Frustrating spins 1/2 on an 11-site fragment of the triangular lattice

All 11 sites have spin s = 1/2. H = Σ J Sᵢ·Sⱼ over 18 bonds:
J = 1 on 1–4, 2–6, 3–4, 3–6, 4–7, 5–6, 5–8, 6–7, 6–9, 6–10, 8–9, 8–11
J = x on 2–3, 2–5, 3–7, 5–9, 7–10, 9–10
As x rises from 0, bound the first point x* at which the ground state's total spin changes.

Bounds are rounded outwards (lower ones down, upper ones up), and the intercepts and slopes of the states' lines are rounded up. Percentages come from the printed bounds.

Write H = A + xB. For x ≤ 0, Lieb–Mattis applies to the sublattices {1,2,3,5,7,9,10,11} and {4,6,8}, of spins 8×1/2 = 4 and 3×1/2 = 3/2, so S = 5/2. Let E be the lowest energy with S = 5/2, and F that of the other 5 sectors. Certified diagonalization (<0.1 s) gives, at x = 0:
S | multiplets | energy ≥ | slope ⟨B⟩ ≤
1/2 | 132 | −3.752 | 0.837
3/2 | 165 | −4.116 | 1.207
5/2 | 110 | −4.395 | 1.396
7/2 | 44 | −2.559 | 1.437
9/2 | 10 | −0.590 | 1.496
11/2 | 1 | 2.999 | 1.501

Split B into solvable pieces, with S(…) summing spins:
  0.5 S₂·S(3,5) ≥ −0.5×(1/2)×(1 + 1) = −0.5; likewise S₁₀·S(7,9)
  0.5 S₃·S(2,7) ≥ −0.5×(1/2)×(1 + 1) = −0.5; likewise S₅·S(2,9), S₇·S(3,10) and S₉·S(5,10)
Pairs in several pieces get their full J: 2×0.5 = 1 on 2–3, 3–7 (and pairs equivalent by symmetry). So B ≥ −2×0.5 − 4×0.5 = −3. By Weyl, F ≥ −4.116 − 3x while E's state at x = 0 gives E ≤ −4.394 + 1.396x, so x* ≥ 0.278/4.396 ≥ 0.0632.

E and F are concave, so they lie above their chords and below their states' lines ⟨A⟩ + x⟨B⟩. The spin holds while one of E's lines is under F's chords, and has changed once one of F's lines is under E's chords. A coarse scan first finds the spin changed at x = 0.5, so start there.
x = 0.5: E ≥ −3.712 with line −4.373 + 1.324x, and F ≥ −4.065 (S = 1/2) with line −3.281 − 1.566x.
  −4.394 + 1.396x minus F's chord is −0.278 at 0 and 0.369 at 0.5, so x* ≥ 0.5×0.278/0.647 ≥ 0.21.
  −3.281 − 1.566x minus E's chord is 1.114 at 0 and −0.352 at 0.5, so x* ≤ 0.5×1.114/1.466 ≤ 0.38.
x = 0.3: E ≥ −3.981 with line −4.388 + 1.361x, and F ≥ −3.905 (S = 3/2) with line −3.943 + 0.129x.
  [0, 0.3] is safe: at worst, at 0.3, −3.979 < −3.905.
  −4.388 + 1.361x minus F's chord is −0.0747 at 0.3 and 0.3575 at 0.5, so x* ≥ 0.3 + 0.2×0.0747/0.4322 ≥ 0.334.
  −3.943 + 0.129x minus E's chord is 0.0767 at 0.3 and −0.1665 at 0.5, so x* ≤ 0.3 + 0.2×0.0767/0.2432 ≤ 0.364.
x = 0.38: E ≥ −3.8719 with line −4.384 + 1.3477x, and F ≥ −3.8978 (S = 3/2) with line −3.914 + 0.0431x.
  −4.384 + 1.3477x minus F's chord is −0.07469 at 0.3 and 0.025926 at 0.38, so x* ≥ 0.3 + 0.08×0.07469/0.100616 ≥ 0.3593.
  −3.914 + 0.0431x minus E's chord is 0.07993 at 0.3 and −0.025722 at 0.38, so x* ≤ 0.3 + 0.08×0.07993/0.105652 ≤ 0.3606.
x = 0.36: E ≥ −3.8989 with line −4.3852 + 1.3512x, and F ≥ −3.8989 (S = 3/2) with line −3.9214 + 0.063x.
  −4.384 + 1.3477x minus F's chord is −0.07469 at 0.3 and 0.000072 at 0.36, so x* ≥ 0.3 + 0.06×0.07469/0.074762 ≥ 0.3599.
  −3.9214 + 0.063x minus E's chord is 0.00018 at 0.36 and −0.02556 at 0.38, so x* ≤ 0.36 + 0.02×0.00018/0.02574 ≤ 0.3602.

So 0.3599 ≤ x* ≤ 0.3602. The width is 0.083% of the lower end, and Weyl's bound reached 18% of that end. To first order in x, S = 1/2 would cross at (−3.752 + 4.395)/(1.396 − 0.837) ≈ 1.15. Classical spins start to cant near 0.333. Further diagonalization finds a ground state with S = 3/2 at x = 0.361; S = 1/2 at x = 0.5, 1, 1.5, 2, 3, 5 and 10.